Weighted clusters for the transverse-field Ising ferromagnet on a 1/4-depleted body-centred cubic lattice, J = (−1, −1), h = 4

Spins 1/2 with Pauli matrices X, Y, Z sit on an infinite body-centred cubic lattice with 1/4 of its sites removed. Its 3D cell has six sites (A1, A2, B1, B2, C1, C2), and B1(−1,0,0) is B1 shifted by (−1,0,0) cells. Each cell's 16 bonds form two symmetry classes:
class 1, J₁ = −1: A1–B1, A1–B1(−1,0,0), A1–B2, A1–B2(0,−1,0), A2–B1, A2–B1(−1,0,0), A2–B2, A2–B2(0,−1,0) (making sheets)
class 2, J₂ = −1: A1–C1(0,0,1), A1–C1(1,0,1), A1–C2, A1–C2(0,1,0), A2–C1, A2–C1(0,−1,0), A2–C2(0,0,−1), A2–C2(−1,0,−1) (making sheets)
H = Σ J ZᵢZⱼ − h Σ Xᵢ counts each bond once, with h = 4. Bound the ground-state energy per site, e.

Bounds are rounded outwards (lower ones down, upper ones up). Unless stated otherwise, gaps and percentages come from the printed numbers.

Let z₁, z₂ be the means of ⟨ZZ⟩ over each class and x(A), x(B), x(C) those of ⟨X⟩ over each letter's sites. Then e = −(4/3)z₁ − (4/3)z₂ − (4/3)x(A) − (4/3)x(B) − (4/3)x(C). A site's X term anticommutes with its half of its bonds, of norm 4 at an A site, 2 at a B site and 2 at a C site. Their squares add, so e ≥ −(1/3)√(4² + 4²) − (1/3)√(4² + 2²) − (1/3)√(4² + 2²) ≥ −4.8671.

Any state bounds e from above. These repeat a unit along the given cell vectors, perhaps with commuting or disjoint gates on top, so that interval arithmetic can evaluate them on the infinite lattice.
optimized unit | repeated by | e ≤
six unentangled spins | (1,0,0) (0,1,0) (0,0,1) | −4.2163
six spins with 16 commuting gates exp(−iθSᶻSᶻ), one a bond, in local axes | (1,0,0) (0,1,0) (0,0,1) | −4.2532
one 16-site and one 8-site cluster | (2,2,0) (1,−1,0) (0,1,1) | −4.2354
one 16-site and one 8-site cluster joined by three 4-site and four 3-site gates | (2,2,0) (1,−1,0) (0,1,1) | −4.2482

For Anderson's cluster bound, spread one cell's total couplings, −8 for z₁, −8 for z₂, −8 for x(A), −8 for x(B) and −8 for x(C), over the matching terms in a cluster, to make an operator W. Averaged over its symmetry copies, ⟨W⟩ = 6e in the ground state, so e ≥ λ/6 for its lowest eigenvalue λ. The weights can be tuned, and other terms added with weights that cancel over equivalent places, since neither changes that average. These are six of 50 clusters tried with tuned weights, each the best trade-off of bound and simplicity in its size range, except V, picked as a weaker contrast:
I, C1 with three of its four neighbours and one further site: C1, A1(−1,0,−1), A2, A2(0,1,0), B2
II, B1 with its four neighbours and two further sites: B1, A1, A2, A1(1,0,0), A2(1,0,0), C2(0,0,−1), C1(1,0,1)
III, a square with four of its 16 neighbours and one further site: A1, B2, A1(0,1,0), C2(0,1,0), A2, A2(0,1,0), C1, A2(0,1,1), A2(1,1,1)
IV, a square with six of its 16 neighbours and one further site: A1, B2, A1(0,1,0), C2(0,1,0), A2, A2(0,1,0), C1, A2(0,1,1), A2(1,1,1), C2, C2(0,2,0)
V, C1 with its four neighbours and six further sites: C1, A2, A1(0,0,−1), A2(0,1,0), A1(−1,0,−1), B2, B1(−1,0,−1), C2(0,0,−1), C2(−1,0,−1), C2(0,1,−1), C2(−1,1,−1)
VI, a class-1 bond with its ten neighbours and one further site: A1, B1, A2, B1(−1,0,0), C1(1,0,1), A1(1,0,0), B2, B2(0,−1,0), A2(1,0,0), C1(0,0,1), A1(−1,0,0), C2, C2(0,1,0)

The table has certified lower bounds on e, with the number of free weights in brackets. The gap is from a row's best bound to the best trial state's energy, relative to that energy's magnitude, 4.2532.
cluster | sites | bonds by class | equal weights | tuned weights | added pair terms | added three-site terms | gap | seconds
I | 5 | 2+3 | −4.4925 | −4.4558 (2) | −4.4547 (4) | −4.4547 (6) | 4.7% | <0.1
II | 7 | 4+4 | −4.4239 | none free | none free | none free | 4.0% | 0.1
III | 9 | 4+6 | −4.4047 | −4.3532 (6) | −4.3511 (24) | −4.3511 (99) | 2.3% | 1
IV | 11 | 4+8 | −4.4389 | −4.3382 (8) | −4.3327 (31) | −4.3326 (124) | 1.9% | 26
V | 11 | 4+12 | −4.4048 | −4.3832 (2) | −4.3831 (4) | −4.3831 (11) | 3.1% | 1
VI | 13 | 11+6 | −4.4708 | −4.3145 (20) | not run | not run | 1.4% | 13
On VI, tuned weights close 72% of the gap from −4.4708. The 9 sites of III beat the 11 of V by 0.032.

Number the sites of IV from 1 to 11. Each row's terms share its weight evenly.
for | terms | equal weight | mean in a ground state of that W | tuned weight
z₁ | 1–2, 2–3 | −4 | 0.431 | −4.6
z₁ | 2–5, 2–6 | −4 | 0.418 | −3.4
z₂ | 1–4, 3–4 | −2 | 0.514 | −4
z₂ | 1–10, 3–11 | −2 | 0.338 | −1.1
z₂ | 4–8, 4–9 | −2 | 0.382 | −2.7
z₂ | 5–7, 6–7 | −2 | 0.439 | −0.2
x(A) | 1, 3 | −8/3 | 0.707 | −5.4
x(A) | 5, 6 | −8/3 | 0.771 | −1.6
x(A) | 8, 9 | −8/3 | 0.911 | −1
x(B) | 2 | −8 | 0.826 | −8
x(C) | 4 | −2 | 0.732 | −7.4
x(C) | 7 | −2 | 0.849 | 0
x(C) | 10, 11 | −4 | 0.938 | −0.6
Equal weights let x(C) be 0.732 on site 4 but 0.938 on the equivalent site 10. Tuning gives these two terms the weights −7.4 and −0.30, and both means become 0.870 in a mixture of the tuned W's lowest states. With these rounded weights, interval Cholesky factorization proves W ≥ −26.0309, so e ≥ −4.3385. The table's −4.3382 comes from a separate certificate, with the weights tuned to seven decimals.

That optimum still tells apart operators that the lattice makes equivalent. Added terms equalize the sets (a), (b) and (c) in turn, each the best of up to four tried, using six of the 23 further free weights.
set | added terms | mean just before its turn | weight
(a) | Z₁Z₃ | 0.356 | −0.42
(a) | Z₅Z₆ | 0.407 | 0.22
(a) | Z₈Z₉ | 0.429 | 0.2
(b) | Z₁Z₇, Z₃Z₇ | 0.260 | −0.28
(b) | Z₄Z₅, Z₄Z₆ | 0.259 | −0.42
(b) | Z₅Z₁₀, Z₆Z₁₁ | 0.316 | 0.7
(c) | Y₁Y₇, Y₃Y₇ | −0.017 | −0.19
(c) | Y₄Y₅, Y₄Y₆ | −0.018 | −0.2
(c) | Y₅Y₁₀, Y₆Y₁₁ | 0.003 | 0.39
The 13 earlier weights are now −4.63, −3.37, −3.88, −1.26, −2.74, −0.12, −6.41, −0.9, −0.69, −8, −7.62, −0.25, −0.13. With this rounding, W ≥ −26.0058, so e ≥ −4.3343, a gain of 0.0042. With unrounded weights, the three steps bring 53%, 26% and 21% of the gain. The table's −4.3327 comes from a separate certificate, with all 31 free weights tuned to seven decimals.

The best lower bound is the table's entry for VI with tuned weights, whose certificate isn't printed. So −4.3145 ≤ e ≤ −4.2532, which is 0.0369 to 0.0982 below the unentangled state's −4.2163. Quantum Monte Carlo on 864 sites at temperature 1/10 gives an uncertified −4.2583 ± 0.0012, 92% of the way from the lower bound to the upper.
uncertified mean | optimum of cluster VI | best trial state | difference × coefficient in e
z₁ | 0.3549 | 0.4301 | −0.1003
z₂ | 0.3691 | 0.4301 | −0.0813
x(A) | 0.7631 | 0.6886 | 0.0993
x(B) | 0.8717 | 0.8206 | 0.0681
x(C) | 0.8770 | 0.8206 | 0.0752
The last column adds up to 0.0610, which differs from cluster VI's gap of 0.0613 owing to rounding.

Retuning cluster IV, without added terms, at other values of h gives these bounds, beside some of its uncertified means:
h | e ≥ | x(A) | x(B) | x(C)
1 | −2.7705 | 0.13 | 0.25 | 0.25
2 | −3.0786 | 0.29 | 0.47 | 0.47
3 | −3.5928 | 0.53 | 0.67 | 0.68
5 | −5.2361 | 0.93 | 0.93 | 0.94
6 | −6.1851 | 0.96 | 0.96 | 0.97
8 | −8.1317 | 0.98 | 0.98 | 0.98
Used as a trial state at another h, the original ground state has energy e + (−(1/3)x(A) − (1/3)x(B) − (1/3)x(C))(h − 4), which can't be below that row's bound. Since e ≤ −4.2532, h = 6 gives (1/3)x(A) + (1/3)x(B) + (1/3)x(C) ≤ (−6.1851 + 4.2532)/(−2) ≤ 0.966 and h = 3 gives (1/3)x(A) + (1/3)x(B) + (1/3)x(C) ≥ (−3.5928 + 4.2532)/1 ≥ 0.660.